How many bosons? The ground state of the Bose–Hubbard model on a tetrahedron

The bonds ⟨ij⟩ are 1–2, 1–3, 1–4, 2–3, 2–4, 3–4. Any number N of bosons have H = −Σ t(bᵢ†bⱼ + bⱼ†bᵢ) + Σ U nᵢ(nᵢ − 1)/2 − μN. Enclose the lowest eigenvalue E₀ for
  (a) t = 1; U = 6; μ = −1
  (b) t = 1; U = 8; μ = 1

Bounds are rounded outwards (lower ones down, upper ones up). Percentages come from the rounded numbers as printed.

(a) For positive ψ and no positive off-diagonal element, the least ratio Hψ/ψ is a lower bound (Barta). For one boson, the hopping maps (1, 1, 1, 1) to (−3, −3, −3, −3), so it gives each boson at least −3. The energy is thus at least −2N plus 6 times the number of pairs that share a site when the bosons are spread evenly. For N = 0, 1, 2, … that is 0, −2, −4, −6, −8, −4, 0, 4, and this convex bound rises from there. Within each sector below, H is written without −μN, and E(N) is its lowest level.

Take N = 4. Use the symmetric wavefunction ψ of the N positions, labelled by the sites' occupations. A hop from a site with n bosons then carries a factor n. No off-diagonal element is positive, so by Perron–Frobenius some ground state is nonnegative and has every symmetry. Up to the site permutations (1 2 3 4) and (1 2), the amplitudes (with their weights) are ψ₁ on 4000 (4), ψ₂ on 3100 (48), ψ₃ on 2200 (36), ψ₄ on 2110 (144), ψ₅ on 1111 (24). The weight w counts the configurations that share an amplitude, times N!/Π nᵢ!. H is symmetric for the squared norm Σ wψ², and ⟨H⟩ = Σ wψ(Hψ)/Σ wψ². On the amplitudes, H acts as
  (Hψ)₁ = 36ψ₁ − 12ψ₂
  (Hψ)₂ = −ψ₁ + 16ψ₂ − 3ψ₃ − 6ψ₄
  (Hψ)₃ = −4ψ₂ + 12ψ₃ − 8ψ₄
  (Hψ)₄ = −2ψ₂ − 2ψ₃ − 2ψ₅
  (Hψ)₅ = −12ψ₄
ψ = (2, 6, 9, 17, 35) gives Hψ = (0, −35, −52, −100, −204), with ratios of about 0, −5.83, −5.78, −5.88, −5.83. The least gives E(4) ≥ −100/17 ≥ −5.8824, and ⟨H⟩ = (−10080 − 16848 − 244800 − 171360)/(16 + 1728 + 2916 + 41616 + 29400) ≤ −5.8550. With μ that is [−1.8824, −1.8550].

Take N = 3. The amplitudes (with their weights) are ψ₁ on 3000 (4), ψ₂ on 2100 (36), ψ₃ on 1110 (24). Now
  (Hψ)₁ = 18ψ₁ − 9ψ₂
  (Hψ)₂ = −ψ₁ + 2ψ₂ − 4ψ₃
  (Hψ)₃ = −6ψ₂ − 3ψ₃
ψ = (5, 13, 25) gives Hψ = (−27, −79, −153), with ratios of about −5.4, −6.08, −6.12. The least gives E(3) ≥ −6.12, and ⟨H⟩ = (−540 − 36972 − 91800)/(100 + 6084 + 15000) = −4041/662 ≤ −6.1042. With μ that is [−3.12, −3.1042].

Take N = 2. The amplitudes (with their weights) are ψ₁ on 2000 (4), ψ₂ on 1100 (12). Now
  (Hψ)₁ = 6ψ₁ − 6ψ₂
  (Hψ)₂ = −2ψ₁ − 4ψ₂
ψ = (13, 24) gives Hψ = (−66, −122), with ratios of about −5.08, −5.08. The least gives E(2) ≥ −61/12 ≥ −5.0834, and ⟨H⟩ = (−3432 − 35136)/(676 + 6912) = −9642/1897 ≤ −5.0827. With μ that is [−3.0834, −3.0827].

Take N = 5. The amplitudes (with their weights) are ψ₁ on 5000 (4), ψ₂ on 4100 (60), ψ₃ on 3200 (120), ψ₄ on 3110 (240), ψ₅ on 2210 (360), ψ₆ on 2111 (240). Now
  (Hψ)₁ = 60ψ₁ − 15ψ₂
  (Hψ)₂ = −ψ₁ + 34ψ₂ − 4ψ₃ − 8ψ₄
  (Hψ)₃ = −2ψ₂ + 21ψ₃ − 4ψ₄ − 6ψ₅
  (Hψ)₄ = −2ψ₂ − 2ψ₃ + 16ψ₄ − 6ψ₅ − 3ψ₆
  (Hψ)₅ = −2ψ₃ − 4ψ₄ + 7ψ₅ − 4ψ₆
  (Hψ)₆ = −3ψ₄ − 6ψ₅
ψ = (1, 2, 4, 7, 11, 21) gives Hψ = (30, −5, −14, −29, −43, −87), with ratios of about 30, −2.5, −3.5, −4.14, −3.91, −4.14. The least gives E(5) ≥ −29/7 ≥ −4.1429, and ⟨H⟩ = (120 − 600 − 6720 − 48720 − 170280 − 438480)/(4 + 240 + 1920 + 11760 + 43560 + 105840) ≤ −4.0697. With μ that is [0.8571, 0.9303].

Every untreated N is above −3.1042 by the first list. Comparing the intervals, the ground state has N = 3.

Hence −3.12 ≤ E₀ ≤ −3.1042, a gap of 0.51% of the trial energy's depth below the vacuum (at 0). Numerically (uncertified) E₀ ≈ −3.1044, so the lower bound has 99% of the slack.

(b) For one boson, the hopping maps (1, 1, 1, 1) to (−3, −3, −3, −3), so it gives each boson at least −3. The energy is thus at least −4N plus 8 times the number of pairs that share a site when the bosons are spread evenly. For N = 0, 1, 2, … that is 0, −4, −8, −12, −16, −12, −8, −4, and this convex bound rises from there.

Take N = 4. Up to the site permutations (1 2 3 4) and (1 2), the amplitudes (with their weights) are ψ₁ on 4000 (4), ψ₂ on 3100 (48), ψ₃ on 2200 (36), ψ₄ on 2110 (144), ψ₅ on 1111 (24). Now
  (Hψ)₁ = 48ψ₁ − 12ψ₂
  (Hψ)₂ = −ψ₁ + 22ψ₂ − 3ψ₃ − 6ψ₄
  (Hψ)₃ = −4ψ₂ + 16ψ₃ − 8ψ₄
  (Hψ)₄ = −2ψ₂ − 2ψ₃ + 2ψ₄ − 2ψ₅
  (Hψ)₅ = −12ψ₄
ψ = (1, 4, 7, 14, 36) gives Hψ = (0, −18, −16, −66, −168), with ratios of about 0, −4.5, −2.29, −4.71, −4.67. The least gives E(4) ≥ −33/7 ≥ −4.7143, and ⟨H⟩ = (−3456 − 4032 − 133056 − 145152)/(4 + 768 + 1764 + 28224 + 31104) ≤ −4.6181. With μ that is [−8.7143, −8.6181].

Take N = 3. The amplitudes (with their weights) are ψ₁ on 3000 (4), ψ₂ on 2100 (36), ψ₃ on 1110 (24). Now
  (Hψ)₁ = 24ψ₁ − 9ψ₂
  (Hψ)₂ = −ψ₁ + 4ψ₂ − 4ψ₃
  (Hψ)₃ = −6ψ₂ − 3ψ₃
ψ = (5, 16, 37) gives Hψ = (−24, −89, −207), with ratios of about −4.8, −5.56, −5.59. The least gives E(3) ≥ −207/37 ≥ −5.5946, and ⟨H⟩ = (−480 − 51264 − 183816)/(100 + 9216 + 32856) = −4530/811 ≤ −5.5856. With μ that is [−8.5946, −8.5856].

Take N = 5. The amplitudes (with their weights) are ψ₁ on 5000 (4), ψ₂ on 4100 (60), ψ₃ on 3200 (120), ψ₄ on 3110 (240), ψ₅ on 2210 (360), ψ₆ on 2111 (240). Now
  (Hψ)₁ = 80ψ₁ − 15ψ₂
  (Hψ)₂ = −ψ₁ + 46ψ₂ − 4ψ₃ − 8ψ₄
  (Hψ)₃ = −2ψ₂ + 29ψ₃ − 4ψ₄ − 6ψ₅
  (Hψ)₄ = −2ψ₂ − 2ψ₃ + 22ψ₄ − 6ψ₅ − 3ψ₆
  (Hψ)₅ = −2ψ₃ − 4ψ₄ + 11ψ₅ − 4ψ₆
  (Hψ)₆ = −3ψ₄ − 6ψ₅ + 2ψ₆
ψ = (1, 2, 3, 6, 10, 23) gives Hψ = (50, 31, −1, −7, −12, −32), with ratios of about 50, 15.5, −0.33, −1.17, −1.2, −1.39. The least gives E(5) ≥ −32/23 ≥ −1.3914, and ⟨H⟩ = (200 + 3720 − 360 − 10080 − 43200 − 176640)/(4 + 240 + 1080 + 8640 + 36000 + 126960) ≤ −1.3090. With μ that is [−6.3914, −6.3090].

Every untreated N is above −8.6181 by the first list. Comparing the intervals, the ground state has N = 4.

Hence −8.7143 ≤ E₀ ≤ −8.6181, a gap of 1.1% of the trial energy's depth below the vacuum (at 0). Numerically E₀ ≈ −8.6262, so the lower bound has 92% of the slack.